Is the ground state in a magnetic field rotationally symmetric?

(a) A particle in the plane has H = −∇² − BL + B²r²/4 + v, with L its angular momentum, B = 6 and v = r⁴ − 4r². Let E(m) be its lowest energy with L = m. Without a field the ground state has m = 0. Prove or refute that it still has.
(b) As in (a), with v = r⁴ − 8r².

Bounds are rounded outwards (lower ones down, upper ones up). Differences and percentages come from the rounded numbers as printed.

(a) For ψ = rᵐe^(imθ)f(r) with m ≥ 0, f is a radial function in 2m + 2 dimensions with V = v + B²r²/4 − mB, and E(−m) = E(m) + 2mB.

For m = 5, V = r⁴ + 5r² − 30. Take f = φ = e^(−3r²/2), so that f′/φ = −3r. Averaging over the normalized φ², ⟨rⁿ⁺²⟩/⟨rⁿ⟩ = (n + 12)/6, so ⟨r²⟩ = 2 and ⟨r⁴⟩ = 14/3. Then
  kinetic = ⟨9r²⟩ = 18
  potential = ⟨r⁴ + 5r² − 30⟩ = 14/3 + 10 − 30 = −46/3
and E(5) ≤ 18 − 46/3 = 8/3 < 2.67.

For m = 0, V = r⁴ + 5r². For real W(r), integrating ‖ψ′ + Wψ‖² by parts gives H = A†A + U, with A = d/dr + W and U = V + div W − W², where div W = W′ + W/r (it is enough to treat ψ that vanish near r = 0). As A†A ≥ 0, E(0) ≥ inf U, and a number lies under U if the difference can be written with no negative term. With W = ar, U = r⁴ + (5 − a²)r² + 2a, and inf U is largest near a = 2.41. For W = 5r/2,
  div W = 5 and W² = 25r²/4
  U = r⁴ − 5r²/4 + 5
  U − 295/64 = r⁴ − 5r²/4 + 25/64 = (r² − 5/8)² ≥ 0
so E(0) ≥ 295/64 > 4.60.

So the claim is false. Uncertified, the levels for m = 0 to 5 are 4.814, 3.917, 3.272, 2.853, 2.640 and 2.615. The proved E(0) − E(5) ≥ 4.6 − 2.67 = 1.93 is 88% of the numerical difference.

(b) For m = 5, V = r⁴ + r² − 30. Take f = φ = r e^(−3r²/2), so that f′/φ = 1/r − 3r. Averaging over the normalized φ², ⟨rⁿ⁺²⟩/⟨rⁿ⟩ = (n + 14)/6, so ⟨1/r²⟩ = 1/2, ⟨r²⟩ = 7/3 and ⟨r⁴⟩ = 56/9. Then
  kinetic = ⟨9r² − 6 + 1/r²⟩ = 21 − 6 + 1/2 = 31/2
  potential = ⟨r⁴ + r² − 30⟩ = 56/9 + 7/3 − 30 = −193/9
and E(5) ≤ 31/2 − 193/9 = −107/18 < −5.94.

For m = 0, V = r⁴ + r². With W = ar, U = r⁴ + (1 − a²)r² + 2a, and inf U is largest near a = 1.52. For W = 3r/2,
  div W = 3 and W² = 9r²/4
  U = r⁴ − 5r²/4 + 3
  U − 13/5 = r⁴ − 5r²/4 + 2/5 = (r² − 5/8)² + 3/320 ≥ 0
so E(0) ≥ 13/5 = 2.6.

So the claim is false. Uncertified, the levels for m = 0 to 5 are 2.952, 0.463, −1.609, −3.341, −4.782 and −5.967. The proved E(0) − E(5) ≥ 2.6 + 5.94 = 8.54 is 96% of the numerical difference.